Si–H stretches of (trifluoromethyl)silane with 2 quanta

In (trifluoromethyl)silane (SMILES FC(F)(F)[SiH3]), take 3 Si–H bonds that share their Si atom, and no other motion. With Δrᵢ a bond's extension and Morse parameters a = 1.46 Å⁻¹, let xᵢ = aᵢΔrᵢ ∈ ℝ, pᵢ = −i∂/∂xᵢ and yᵢ = 1 − exp(−xᵢ). Masses, angles and B3LYP/def2-SVP force constants, rounded, give in cm⁻¹

H = 36.9(p₁² + p₂² + p₃²) − 0.93(p₁p₂ + p₁p₃ + p₂p₃) + 34800(y₁² + y₂² + y₃²) + 520(y₁y₂ + y₁y₃ + y₂y₃).

With eigenvalues E₀ ≤ E₁ ≤ … counted by multiplicity, enclose the cluster E₄ to E₉, in which the bonds share 2 quanta. All claims are about this model, not about experiment.

Bounds, including derived ones and the highest Ritz value, are rounded outwards (lower ones down, upper ones up), and the fraction paid for each cross term is rounded up. Percentages come from the printed numbers.

Uncoupled, the Morse levels are 2266.380(v + ½) − 36.9(v + ½)². In products of those states the cluster's diagonal energies are 7684.8 for |200⟩, |020⟩, |002⟩; 7759.1 for |110⟩, |101⟩, |011⟩. Moving one quantum gives elements such as ⟨200|H|110⟩ = −7.6 and ⟨110|H|101⟩ = −5.5; for harmonic bonds 1 and 2 with a single quantum it would be −0.465·30.71 + 260/30.71 = −5.8, where 30.71 is √(34800/36.9). The eigenvalues of this block are the usual local-mode estimate, and are not bounds.

To count levels, pay for each cross term out of its two squares (2|ab| ≤ a² + b²). That leaves 0.974 of the pᵢ² terms and 0.984 of the yᵢ² terms, so H is at least a sum of Morse oscillators with levels 2218.757(v + ½) − 35.9406(v + ½)². It gives E₄ ≥ 7523, which is 157 too low. But it has just 10 states with at most 2 quanta, and the lowest of the others, |003⟩, proves E₁₀ ≥ 9526.1.

That is 1761 above the highest Ritz value in those 10 products, 7765.39, so Temple's inequality, with that Ritz vector's variance, gives E₉ ≥ 7763.76. For the other levels it would divide by spacings inside the cluster. Lehmann's method needs only the outer gap: if (H − λ)(H − 9526.1) is negative on a j-dimensional space, then E_(10−j) > λ. The table gives the distance between Lehmann's and Ritz's bounds before rounding (but with their floating-point margins), for three levels and for the widest in the cluster, which is also given relative to the cluster's spread of 84.7.

quanta in the basis | functions | E₀ | E₄ | E₉ | widest | widest/spread | time
≤ 2 | 10 | 0.016 | 2.3 | 1.6 | 2.9 | 3.4% | 50 ms
≤ 4 | 35 | 7.5×10⁻⁵ | 0.25 | 0.15 | 0.25 | 0.30% | 60 ms
≤ 6 | 84 | 7.7×10⁻⁷ | 0.0018 | 0.0014 | 0.0018 | 0.0021% | 100 ms
≤ 8 | 165 | 1.4×10⁻⁷ | 2.6×10⁻⁵ | 1.9×10⁻⁵ | 2.6×10⁻⁵ | 3.1×10⁻⁵% | 400 ms

The best enclosures are 3371.96703 ≤ E₀ ≤ 3371.96704 and the following. The last column is the Ritz state's weight on products with all quanta in one bond, uncertified.

level | enclosure | block's eigenvalue | which is | weight
E₄ | [7680.00447, 7680.00450] | 7680.952 | too high | 0.95
E₅, E₆ | [7683.40997, 7683.41000] | 7684.230 | too high | 0.99
E₇ | [7750.65139, 7750.65142] | 7751.525 | too high | 0.05
E₈, E₉ | [7764.72025, 7764.72028] | 7765.376 | too high | 0.01

The same calculation encloses the lower clusters. The lowest 3 levels of a cluster span [16.929, 16.930] with 1 quantum and [3.4054, 3.4056] with 2. So for these Si–H bonds the span provably shrinks from 1 to 2 quanta.

Gaps and ratios use the printed bounds unless stated. Intermediate decimals and uncertified values are each rounded from full precision.